Pairing of 22 active electrons in Hückel levels of a truncated icosahedron: quasi-spin bounds

Above a frozen core, the model keeps five levels (g_g+h_g, h_u, t_1u, t_1g, h_g) at ε = 0, 0.38, 1.14, 1.38, 2.3 (in model units), with room for Ω = 9, 5, 3, 3, 5 time-reversed pairs. All 22 electrons are paired (seniority 0). With p_j pairs in level j, and S₊ = Σ S_j₊ creating a pair in any state,
H = 0.76 p₂ + 2.28 p₃ + 2.76 p₄ + 4.6 p₅ − G S₊S₋, G = 0.05.
Bound the lowest energy E in this sector.

Bounds are rounded outwards (lower ones down, upper ones up), and the terms that go into them to the safe side. Gaps come from the printed numbers, unless stated otherwise.

The levels are quasi-spins 9/2, 5/2, 3/2, 3/2, 5/2, with S_j₊S_j₋ = p_j(Ω_j − p_j + 1). The Fermi sea p = (9, 2, 0, 0, 0) gives E ≤ 1.52 − 0.05·(9·1 + 2·4) = 0.67. The total quasi-spin is ≤ 25/2, so its Casimir gives S₊S₋ ≤ 11·15 = 165 and E ≥ 1.52 − 0.05·165 = −6.73. The state φ that attains 165 fills each level to 11/25, and has energy (11/25)·41.92 − 8.25 ≤ 10.195.

Pair vibrations (RPA). Close the lowest two levels, with 14 pairs and energy 3.8. Let b = S_j₋/√Ω_j above and S_j₊/√Ω_j below. Then b†b is at most the number of excitations and [b, b†] ≤ 1, so Bogoliubov's sum of squares for true bosons, if stable, still bounds H from below. Give the bosons the coupling 0.046, and bound the other 0.004 of G by the Casimir. The modes solve
9/z + 5/(z − 0.76) + 3/(2.28 − z) + 3/(2.76 − z) + 5/(4.6 − z) = 1/0.046.
At z = 1.3724 the left side is at most 6.55786 + 8.16460 + 3.30543 + 2.16201 + 1.54914 < 1/0.046, so this chemical potential is stable, and the roots below that are ≤ 0.3109 and 1.3724. Their shifts from the closed levels give the zero-point energy, and the three missing pairs count at the chemical potential, so E ≥ 3.8 − 3·1.3724 − (0.3109 − 0) − (1.3724 − 0.76) − 0.004·165 ≥ −1.901.

Two-level pieces. Write H as a sum of four pieces, each with one step of the spectrum and a share of G, so that E is at least the sum of their minima. With q pairs above level k, a piece is tridiagonal in q, for two quasi-spins that Perron–Frobenius makes maximal.
k | piece | quasi-spins | q | lowest ≥
1 | 0.76 q − 0.0175 S₊S₋ | 9/2, 8 | 2 to 11 | 0.5672
2 | 1.52 q − 0.0305 S₊S₋ | 7, 11/2 | 0 to 11 | −1.7848
3 | 0.48 q − 0.0015 S₊S₋ | 17/2, 4 | 0 to 8 | −0.1185
4 | 1.84 q − 0.0005 S₊S₋ | 10, 5/2 | 0 to 5 | −0.0551
Piece 4 has diagonal (−0.055, 1.7825, 3.622, 5.4635, 7.307, 9.1525) and off-diagonal −0.0005·(√550, √880, √972, √832, √490). Shifted by 0.0551, its pivots are 0.000100, 0.463, 3.68, 5.52, 7.36, 9.2 > 0.
Summing all four, E ≥ −1.392.

Barta. No off-diagonal element of H is positive, so E is at least the least local energy Hψ/ψ of any ψ > 0. With the amplitude Π x_j^p_j on each placement of the 11 pairs, Hψ/ψ = Σ 2ε_j p_j − G[11 + (Σ p_j/x_j)(Σ (Ω_j − p_j) x_j)]. For x = 1, 0.416, 0.213, 0.206, 0.121, the five lowest of the 503 fillings p and the highest are
(0, 5, 3, 0, 3): 24.44 − 0.05·(11 + 50.8972·9.86) ≥ −1.203
(0, 0, 3, 3, 5): 38.12 − 0.05·(11 + 69.97·11.08) ≥ −1.194
(9, 2, 0, 0, 0): 1.52 − 0.05·(11 + 13.8077·3.11) ≥ −1.178
(0, 5, 3, 3, 0): 18.92 − 0.05·(11 + 40.6669·9.605) ≥ −1.161
(0, 5, 3, 1, 2): 22.6 − 0.05·(11 + 47.4871·9.775) ≥ −1.160
(6, 0, 0, 0, 5): 23 − 0.05·(11 + 47.3224·6.337) ≥ 7.455
So E ≥ −1.203.

Cauchy–Schwarz. With weights w = 0.448, 0.329, 0.09, 0.07, 0.063 of sum 1, S₊S₋ ≤ Σ S_j₊S_j₋/w_j, so H ≥ Σ f_j(p_j) with convex f_j:
f₁ = −(0.05/0.448) p(10 − p), increments −1.004, −0.781, −0.558, −0.335, …, 0.781
f₂ = 0.76 p − (0.05/0.329) p(6 − p), increments 0.0001, 0.304, 0.608, 0.912, 1.216
f₃ = 2.28 p − (0.05/0.09) p(4 − p), increments 0.613, 1.724, 2.836
f₄ = 2.76 p − (0.05/0.07) p(4 − p), increments 0.617, 2.046, 3.474
f₅ = 4.6 p − (0.05/0.063) p(6 − p), increments 0.632, 2.219, 3.806, 5.394, 6.981
The 11 smallest increments end at 0.608 (next: 0.613) and give p = (8, 3, 0, 0, 0), so E ≥ −1.7858 + 0.9122 + 0 + 0 + 0 ≥ −0.874.

The projected BCS state (S₁₊ + 0.42 S₂₊ + 0.098 S₃₊ + 0.077 S₄₊ + 0.042 S₅₊)¹¹|0⟩/11! has a squared norm of about 1.37, the t¹¹ coefficient of (1 + t)⁹ (1 + 0.1764 t)⁵ (1 + 0.009604 t)³ (1 + 0.005929 t)³ (1 + 0.001764 t)⁵. It has ⟨p⟩ ≈ 7.98, 2.72, 0.154, 0.0966, 0.0487 and, from unrounded values, Σ 2ε_j⟨p_j⟩ ≤ 2.91236 and ⟨S₊S₋⟩ ≥ 62.95608, so E ≤ 2.91236 − 0.05·62.95608 ≤ −0.2354. Barta's least and greatest local energies Hψ/ψ for a converged ψ > 0 (503 components, 30 ms) give −0.2502 ≤ E ≤ −0.2501, with ⟨p⟩ ≈ 8.01, 2.69, 0.154, 0.0971, 0.0491. That upper bound is a gain of 0.9201 on the sea, of which this projected state misses 1.6%.

The column G = 0.05 gives the gap from each lower bound above to −0.2501, as a share of that gain. The other two use their own gains, and retuned, unrounded bounds.
method | G = 0.0125 | G = 0.05 | G = 0.2 | time
Casimir | 5484% | 704% | 81% | <1 ms
bosons | 141% | 179% | 51% | 0.1 s
two-level pieces | 933% | 124% | 8.3% | 0.1 s
Barta | 410% | 104% | 8.4% | 60 ms
Cauchy–Schwarz | 618% | 68% | 45% | 60 ms